Ground state of 8 logarithmic charges on the interval (0, 1) beside 2 fixed charges

8 classical unit charges move on the interval (0, 1), with the pair energy −ln|x − x′|. Each also has the energy U(x) = −ln|x| − 2 ln|x − 1|, from a charge 1 fixed at 0 and a charge 2 fixed at 1. Find the lowest energy E₀, and how close small clusters come to it from below.

Bounds are rounded outwards (lower ones down, upper ones up). Gaps come from the printed bounds.

With the order fixed, every term is convex, so the energy lies above its tangent plane and a stationary point is that sector's minimum. Following Stieltjes, let y = Π(x − x_i). The force on x_i from the other mobile charges is y″/(2y′), and must equal U′ = −1/x − 2/(x − 1). So (x² − x)y″ + (6x − 2)y′ vanishes at all 8 zeros of y, and is a multiple of y. The leading power fixes the factor as 104.

The operator acts as x ↦ 6x − 2, x² ↦ 14x² − 6x, x³ ↦ 24x³ − 12x², x⁴ ↦ 36x⁴ − 20x³, x⁵ ↦ 50x⁵ − 30x⁴, x⁶ ↦ 66x⁶ − 42x⁵, x⁷ ↦ 84x⁷ − 56x⁶, x⁸ ↦ 104x⁸ − 72x⁷. Matching powers from the top, each coefficient is the one before times −18/5, −28/19, −7/9, −15/34, −1/4, −2/15, −3/49, −1/52, so y is proportional to the shifted Jacobi polynomial 41990x⁸ − 151164x⁷ + 222768x⁶ − 173264x⁵ + 76440x⁴ − 19110x³ + 2548x² − 156x + 3, with zeros at 0.034, 0.11, 0.221, 0.359, 0.509, 0.66, 0.797, 0.91.

The energy needs only symmetric functions. The discriminant Π(x_i − x_j)² is 2⁻²·3⁷·5⁻⁸·7⁷·11⁷·13⁻⁷·17⁻¹¹·19⁻¹³, while |y(0)| = 2⁻¹·3·5⁻¹·13⁻¹·17⁻¹·19⁻¹ and |y(1)| = 2⁻¹·11·13⁻¹·17⁻¹·19⁻¹. So
E₀ = 4 ln 2 − 4.5 ln 3 + 5 ln 5 − 3.5 ln 7 − 5.5 ln 11 + 6.5 ln 13 + 8.5 ln 17 + 9.5 ln 19,
which lies between 54.603568 and 54.603569.

Cluster bounds, for comparison. Averaging over all subsets of m charges, E is 56/(m(m − 1)) times the mean energy of a subset in the weaker field tU, with t = (m − 1)/7. The same equation gives a subset's minimum. The last column is the gap per pair, relative to the unit coupling.
m | t | polynomial | best positions | minimum | factor | lower bound | gap
2 | 1/7 | 130x² − 117x + 9 | 0.085, 0.815 | 1.20359 | 28 | 33.700 | 75%
3 | 2/7 | 260x³ − 351x² + 117x − 6 | 0.062, 0.432, 0.856 | 4.62882 | 28/3 | 43.202 | 41%
4 | 3/7 | 6095x⁴ − 10971x³ + 6210x² − 1170x + 45 | 0.051, 0.277, 0.596, 0.876 | 10.20768 | 14/3 | 47.635 | 25%
5 | 4/7 | 223964x⁵ − 503919x⁴ + 400374x³ − 133458x² + 16965x − 522 | 0.044, 0.2, 0.433, 0.683, 0.889 | 17.97483 | 14/5 | 50.329 | 15%
6 | 5/7 | … | 0.04, 0.157, 0.332, 0.537, 0.737, 0.898 | 27.95334 | 28/15 | 52.179 | 8.7%
7 | 6/7 | … | 0.036, 0.129, 0.267, 0.433, 0.608, 0.772, 0.905 | 40.15910 | 4/3 | 53.545 | 3.8%